An electron in a layer with a magnetic field: hypervirial bounds

In effective atomic units, H = −½ d²/dz² + 0.00125z² acts in the 1D continuum region 0 < z < 10, with ψ = 0 on both walls. A magnetic field B = 0.05 lies in the plane of the walls, and the momentum along them centres its parabola at z = 0. Use moments of the density to locate E, the lowest level, and its force on the wall at z = R = 10, meaning −∂E/∂R at fixed potential.

Bounds, including intermediate ones, are rounded outwards (lower ones down, upper ones up), and the e at which the search starts is rounded down. Gaps come from the printed numbers.

With z = 10x and e = 200E, u = ψ obeys −u″ + Qu = eu, where Q = 25x². Let ∫u² dx = 1 and w = u′(1)². For g(0) = 0, the commutator with g∂ + ∂g gives ⟨Dg⟩ = g(1)w, where Dg = ½g‴ + 2(e − Q)g′ − Q′g. So
  g = x: w = 2e − 100⟨x²⟩
  g = x²: w = 4e⟨x⟩ − 150⟨x³⟩
  g = x³: w = 6e⟨x²⟩ + 3 − 200⟨x⁴⟩
  g = x⁴: w = 8e⟨x³⟩ + 12⟨x⟩ − 250⟨x⁵⟩
  g = x⁵: w = 10e⟨x⁴⟩ + 30⟨x²⟩ − 300⟨x⁶⟩
  g = x⁶: w = 12e⟨x⁵⟩ + 60⟨x³⟩ − 350⟨x⁷⟩
  g = x⁷: w = 14e⟨x⁶⟩ + 105⟨x⁴⟩ − 400⟨x⁸⟩
  g = x⁸: w = 16e⟨x⁷⟩ + 168⟨x⁵⟩ − 450⟨x⁹⟩
If Dg > 0 inside and g(1) ≤ 0, the two sides have opposite signs, so no level has that e. Dg is linear in e, so checking two energies excludes all between. The windows below are placed knowing the levels, from local-energy bounds.

Since 0.00125z² ≥ 0, and the lowest level without it is at least 0.04934, E ≥ 0.04934. The search therefore starts at e = 9.

g = 2x − 7x² − 11x³ + 51x⁴ − 54x⁵ + 19x⁶ has g(1) = 0 and
  Dg = e(4 − 28x − 66x² + 408x³ − 540x⁴ + 228x⁵) − 33 + 612x − 1820x² + 2190x³ + 2200x⁴ − 12750x⁵ + 16200x⁶ − 6650x⁷.
At e = 9 that is 3 + 360x − 2414x² + 5862x³ − 2660x⁴ − 10698x⁵ + 16200x⁶ − 6650x⁷, which stays above 2.9 on 0 < x < 1, coming closest near x = 0.
At e = 13 that is 19 + 248x − 2678x² + 7494x³ − 4820x⁴ − 9786x⁵ + 16200x⁶ − 6650x⁷, which stays above 0.77 on 0 < x < 1, coming closest near x = 0.36.
This excludes 9 ≤ e ≤ 13.

g = 16x + 16x² − 130x³ − 144x⁴ + 825x⁵ − 898x⁶ + 315x⁷ has g(1) = 0 and
  Dg = e(32 + 64x − 780x² − 1152x³ + 8250x⁴ − 10776x⁵ + 4410x⁶) − 390 − 1728x + 23150x² − 56280x³ + 59075x⁴ + 36000x⁵ − 247500x⁶ + 314300x⁷ − 126000x⁸.
At e = 13 that is 26 − 896x + 13010x² − 71256x³ + 166325x⁴ − 104088x⁵ − 190170x⁶ + 314300x⁷ − 126000x⁸, which stays above 5.6 on 0 < x < 1, coming closest near x = 0.06.
At e = 14.5 that is 74 − 800x + 11840x² − 72984x³ + 178700x⁴ − 120252x⁵ − 183555x⁶ + 314300x⁷ − 126000x⁸, which stays above 0.36 on 0 < x < 1, coming closest near x = 0.38.
This excludes 13 ≤ e ≤ 14.5.

g = −3x − 58x² + 169x³ + 573x⁴ − 2606x⁵ + 3646x⁶ − 2243x⁷ + 522x⁸ has g(1) = 0 and
  Dg = e(−6 − 232x + 1014x² + 4584x³ − 26060x⁴ + 43752x⁵ − 31402x⁶ + 8352x⁷) + 507 + 6876x − 77880x² + 227460x³ − 269315x⁴ − 55554x⁵ + 781800x⁶ − 1276100x⁷ + 897200x⁸ − 234900x⁹.
At e = 21 that is 381 + 2004x − 56586x² + 323724x³ − 816575x⁴ + 863238x⁵ + 122358x⁶ − 1100708x⁷ + 897200x⁸ − 234900x⁹, which stays above 0.31 on 0 < x < 1, coming closest near x = 0.48.
At e = 32 that is 315 − 548x − 45432x² + 374148x³ − 1103235x⁴ + 1344510x⁵ − 223064x⁶ − 1008836x⁷ + 897200x⁸ − 234900x⁹, which stays above 0.21 on 0 < x < 1, coming closest near x = 0.75.
This excludes 21 ≤ e ≤ 32.

Local-energy bounds show that the lowest level is the only one between e = 14.5 and 21, with the next Δ ≈ 31.4 higher. For each degree of g, linear programs extend chains of excluded windows inwards from those two values until the steps become small, each aimed part of the way to the known level and checked exactly. On what is left, any g with g(1) = 1 puts w between the extremes of Dg.
degree | new windows | e ≥ | e ≤ | gap/Δ | w ≥ | w ≤ | seconds
4 | 0 | 14.5 | 21.0 | 0.21 | 0 | 17 | 0.05
6 | 0 | 14.5 | 21.0 | 0.21 | 3 | 15 | 0.07
8 | 11 | 15.83 | 16.71 | 0.028 | 8.6 | 9.9 | 0.2
10 | 10 | 16.243 | 16.341 | 0.0031 | 9.270 | 9.353 | 0.3
12 | 13 | 16.277 | 16.291 | 4.5e-4 | 9.298 | 9.316 | 0.5
14 | 10 | 16.2850 | 16.2866 | 5.1e-5 | 9.3088 | 9.3103 | 0.5
The best of these give 0.0814250 ≤ E ≤ 0.0814330, and the force w/(2R³) = w/2000 lies between 0.00465440 and 0.00465515.

The eigenfunction has e ≈ 16.286, ⟨x⟩ ≈ 0.4494 and ⟨x²⟩ ≈ 0.2326 (uncertified), so the first relation reads w ≈ 32.572 − 23.260 ≈ 9.31.